Delsarte–Yudin bounds for 78 particles on the sphere S¹² with the Riesz repulsion 1/r⁴

N = 78 classical particles lie on the unit sphere in ℝ¹³, and r is the chord between two. The energy E sums 1/r⁴ over all 3003 pairs, and E₀ is its minimum.

Bounds are rounded outwards (lower ones down, upper ones up). Gaps come from the printed bounds.

With t = x·y = 1 − r²/2, a pair has f(t) = 1/(2 − 2t)². The zonal polynomials of S¹² are P₁ = t, P₂ = (13t² − 1)/12, P₃ = (5t³ − t)/4, P₄ = (85t⁴ − 30t² + 1)/56, … By the addition theorem, each structure factor S_k = 1 + (1/39) Σ_pairs P_k(t) is a sum of squares. For h = Σ c_k P_k,
E = 3042 c₀ − 39 h(1) + Σ_pairs (f − h) + 39 Σ_(k≥1) c_k S_k,
so E₀ ≥ 3042 c₀ − 39 h(1) if h ≤ f and c₁, c₂, … ≥ 0.

Where should h touch f? The uniform moments are ⟨t^j⟩ = 0, 1/13, 0, 1/65, … If S₁ to S_m vanished, a particle's 77 partners would have Σ t^j = 78⟨t^j⟩ − 1 = −1, 5, −1, 1/5, … up to j = m. Rule m, the Gauss or Radau quadrature for these sums, puts w partners at each root t of a polynomial. As f's derivatives are nonnegative, its Hermite interpolant there is an h ≤ f. Each has c_k ≥ 0, and proves E₀ ≥ 39 Σ w f. The last column is the rule's own 1 + Σ w P_(m+1)(t), which no real configuration can make negative. All entries are calculated from the unrounded t and w.
m | polynomial | t (w) | f(t) | lower bound | S_(m+1)
1 | 77t + 1 | −0.013 (77) | 0.2436 | 731 | −5.4
2 | (t + 1)(19t − 1) | −1 (4.8), 1/19 (72.2) | 0.06250, 0.2785 | 796.0 | −4.7
3 | 16t² + 3t − 1 | −0.361 (26.85), 0.173 (50.15) | 0.1350, 0.3658 | 856.70 | 0.46
At m = 4 the rule needs w = −0.60 at t = −1. Rule 3 has S₅ = 1.6, S₆ = 1.2, S₇ = 0.71, S₈ = 0.92, S₉ = 1.1, and nothing negative up to k = 16, so by duality those degrees add nothing.

For an explicit h of degree 3, round the nodes to −0.35, −0.35, 0.15, 0.15 (doubled where h is tangent). Calculated unrounded and shown to 5 decimals, f's divided differences are
order 0: 0.13717, 0.13717, 0.34602, 0.34602
order 1: 0.20322, 0.41769, 0.81417
order 2: 0.42894, 0.79295
order 3: 0.72801
h = 0.13717 + 0.20322(t + 0.35) + 0.42894(t + 0.35)² + 0.72801(t + 0.35)²(t − 0.15)
= 0.24747 + 0.51622t + 0.82935t² + 0.72801t³
= 0.31127 + 0.66182 P₁ + 0.76555 P₂ + 0.5824 P₃.
Here f − h = (t + 0.35)²(t − 0.15)² f⁽⁴⁾(ξ)/24 ≥ 0, h(1) = 2.32104 and E₀ ≥ 856.3.

The best of 1000 numerical descents has, numerically, 78 inequivalent sites, with t from −0.554 to 0.294. Its verified energy gives 856.70 ≤ E₀ ≤ 861.24. Random positions average 1032.3, so the correlation energy (the amount that the upper bound saves) is 171.1. Relative to the correlation energy, the gap is 76% at degree 1, 38% at 2 and 2.7% at 3.

Of the remaining gap of 4.54, Σ (f − h) supplies 93.8% (all shares are uncertified, and from unrounded values). Here the trial's pairs are assigned to the relaxed optimum's nearest shell in t:
r | partners, relaxed | partners, trial | share of gap
1.286 | 50.1 | 50.13 | 57.9%
1.650 | 26.9 | 26.87 | 35.9%
The S_k supply 6.2%. Forbidding P_k at degree 3 adds the last column to the relative gap. A 0 means zero within the solvers' tolerance.
k | c_k | relaxed S_k | trial S_k | share of gap | loss
1 | 0.672 | 0 | 1.1×10⁻⁶ | under 0.1% | 298%
2 | 0.793 | 0 | 0.0013 | 0.9% | 73%
3 | 0.615 | 0 | 0.010 | 5.3% | 35%

No slack term can exceed the gap, so a ground state has every r ≥ 0.63 (by interval bounds on the last f − h; the trial's least is 1.188) and S₁ ≤ 4.54/(39c₁) ≤ 0.18, or |Σx| ≤ 3.8.